An electron and a repulsive charge in a 135° sector: hypervirial bounds

In effective atomic units, H = −½∇² + 1/r acts in the 2D continuum region r < 5, 0 < φ < 3π/4, with ψ = 0 at r = 5 and ψ = 0 on the flat part of the boundary. The wave function is regular at r = 0. Use moments of the density to locate E, the lowest level with the angular factor sin(4φ/3), and its force on the wall at r = R = 5, meaning −∂E/∂R at fixed potential. Levels are counted within that sector.

Bounds, including intermediate ones, are rounded outwards (lower ones down, upper ones up), and the e at which the search starts is rounded down. Gaps come from the printed numbers.

With r = 5x and e = 50E, u = √r × (radial function) obeys −u″ + Qu = eu, where Q = (55/36)/x² + 10/x. Let ∫u² dx = 1 and w = u′(1)². For g(0) = 0, the commutator with g∂ + ∂g gives ⟨Dg⟩ = g(1)w, where Dg = ½g‴ + 2(e − Q)g′ − Q′g. So
  g = x: w = 2e − 10⟨1/x⟩
  g = x²: w = 4e⟨x⟩ − (55/18)⟨1/x⟩ − 30
  g = x³: w = 6e⟨x²⟩ − 28/9 − 50⟨x⟩
  g = x⁴: w = 8e⟨x³⟩ + (17/6)⟨x⟩ − 70⟨x²⟩
  g = x⁵: w = 10e⟨x⁴⟩ + (160/9)⟨x²⟩ − 90⟨x³⟩
  g = x⁶: w = 12e⟨x⁵⟩ + (805/18)⟨x³⟩ − 110⟨x⁴⟩
  g = x⁷: w = 14e⟨x⁶⟩ + (260/3)⟨x⁴⟩ − 130⟨x⁵⟩
  g = x⁸: w = 16e⟨x⁷⟩ + (2639/18)⟨x⁵⟩ − 150⟨x⁶⟩
If Dg > 0 inside and g(1) ≤ 0, the two sides have opposite signs, so no level has that e. Dg is linear in e, so checking two energies excludes all between. The windows below are placed knowing the levels, from local-energy bounds.

Since 1/r ≥ 0.2, and the lowest level without it is at least 0.3655, E ≥ 0.5655. The search therefore starts at e = 28.

g = 3x − 22x² + 82x³ − 148x⁴ + 121x⁵ − 36x⁶ has g(1) = 0 and
  x·Dg = e(6x − 88x² + 492x³ − 1184x⁴ + 1210x⁵ − 432x⁶) + 335/9 + (3644/9)x − (13558/3)x² + (112600/9)x³ − 12500x⁴ + 3960x⁵.
At e = 28 that is 335/9 + (5156/9)x − (20950/3)x² + (236584/9)x³ − 45652x⁴ + 37840x⁵ − 12096x⁶, which stays above 0.44 on 0 < x < 1, coming closest near x = 0.38.
At e = 32 that is 335/9 + (5372/9)x − (22006/3)x² + (254296/9)x³ − 50388x⁴ + 42680x⁵ − 13824x⁶, which stays above 0.47 on 0 < x < 1, coming closest near x = 0.67.
This excludes 28 ≤ e ≤ 32.

g = 3x − 10x² − 17x³ + 264x⁴ − 849x⁵ + 1191x⁶ − 771x⁷ + 189x⁸ has g(1) = 0 and
  x·Dg = e(6x − 40x² − 102x³ + 2112x⁴ − 8490x⁵ + 14292x⁶ − 10794x⁷ + 3024x⁸) + 5/9 + (3176/9)x + 1598x² − (100720/3)x³ + (778045/6)x⁴ − 197830x⁵ + (255879/2)x⁶ − 28350x⁷.
At e = 32 that is 5/9 + (4904/9)x + 318x² − (110512/3)x³ + (1183549/6)x⁴ − 469510x⁵ + (1170567/2)x⁶ − 373758x⁷ + 96768x⁸, which stays above 0.55 on 0 < x < 1, coming closest near x = 0.
At e = 34.5 that is 5/9 + (5039/9)x + 218x² − (111277/3)x³ + (1215229/6)x⁴ − 490735x⁵ + (1242027/2)x⁶ − 400743x⁷ + 104328x⁸, which stays above 0.069 on 0 < x < 1, coming closest near x = 0.64.
This excludes 32 ≤ e ≤ 34.5.

g = 5x − 79x² + 560x³ − 2240x⁴ + 4903x⁵ − 5757x⁶ + 3405x⁷ − 797x⁸ has g(1) = 0 and
  x·Dg = e(10x − 316x² + 3360x³ − 17920x⁴ + 49030x⁵ − 69084x⁶ + 47670x⁷ − 12752x⁸) + 3445/18 + (5650/9)x − (103040/3)x² + (2195680/9)x³ − (4192415/6)x⁴ + 928370x⁵ − (10070983/18)x⁶ + 119550x⁷.
At e = 43 that is 3445/18 + (9520/9)x − (143804/3)x² + (3496000/9)x³ − (8815775/6)x⁴ + 3036660x⁵ − (63541999/18)x⁶ + 2169360x⁷ − 548336x⁸, which stays above 0.5 on 0 < x < 1, coming closest near x = 0.57.
At e = 58 that is 3445/18 + (10870/9)x − (158024/3)x² + (3949600/9)x³ − (10428575/6)x⁴ + 3772110x⁵ − (82194679/18)x⁶ + 2884410x⁷ − 739616x⁸, which stays above 0.68 on 0 < x < 1, coming closest near x = 0.38.
This excludes 43 ≤ e ≤ 58.

Local-energy bounds show that the lowest level is the only one between e = 34.5 and 43, with the next Δ ≈ 43.2 higher. For each degree of g, linear programs extend chains of excluded windows inwards from those two values until the steps become small, each aimed part of the way to the known level and checked exactly. On what is left, any g with g(1) = 1 puts w between the extremes of Dg.
degree | new windows | e ≥ | e ≤ | gap/Δ | w ≥ | w ≤ | seconds
4 | 0 | 34.5 | 43.0 | 0.20 | 38 | 68 | 0.06
6 | 0 | 34.5 | 43.0 | 0.20 | 51 | 68 | 0.08
8 | 8 | 35.3 | 37.2 | 0.044 | 53.5 | 57.0 | 0.2
10 | 11 | 36.25 | 36.45 | 0.0046 | 55.30 | 55.61 | 0.4
12 | 14 | 36.319 | 36.342 | 5.3e-4 | 55.394 | 55.446 | 0.5
14 | 17 | 36.33365 | 36.33454 | 2.1e-5 | 55.4278 | 55.4328 | 0.8
The best of these give 0.726673 ≤ E ≤ 0.726691, and the force w/(2R³) = w/250 lies between 0.221711 and 0.221732.

The eigenfunction has e ≈ 36.33, ⟨1/x⟩ ≈ 1.724, ⟨x⟩ ≈ 0.6241 and ⟨x²⟩ ≈ 0.4117 (uncertified), so the first relation reads w ≈ 72.66 − 17.24 ≈ 55.4.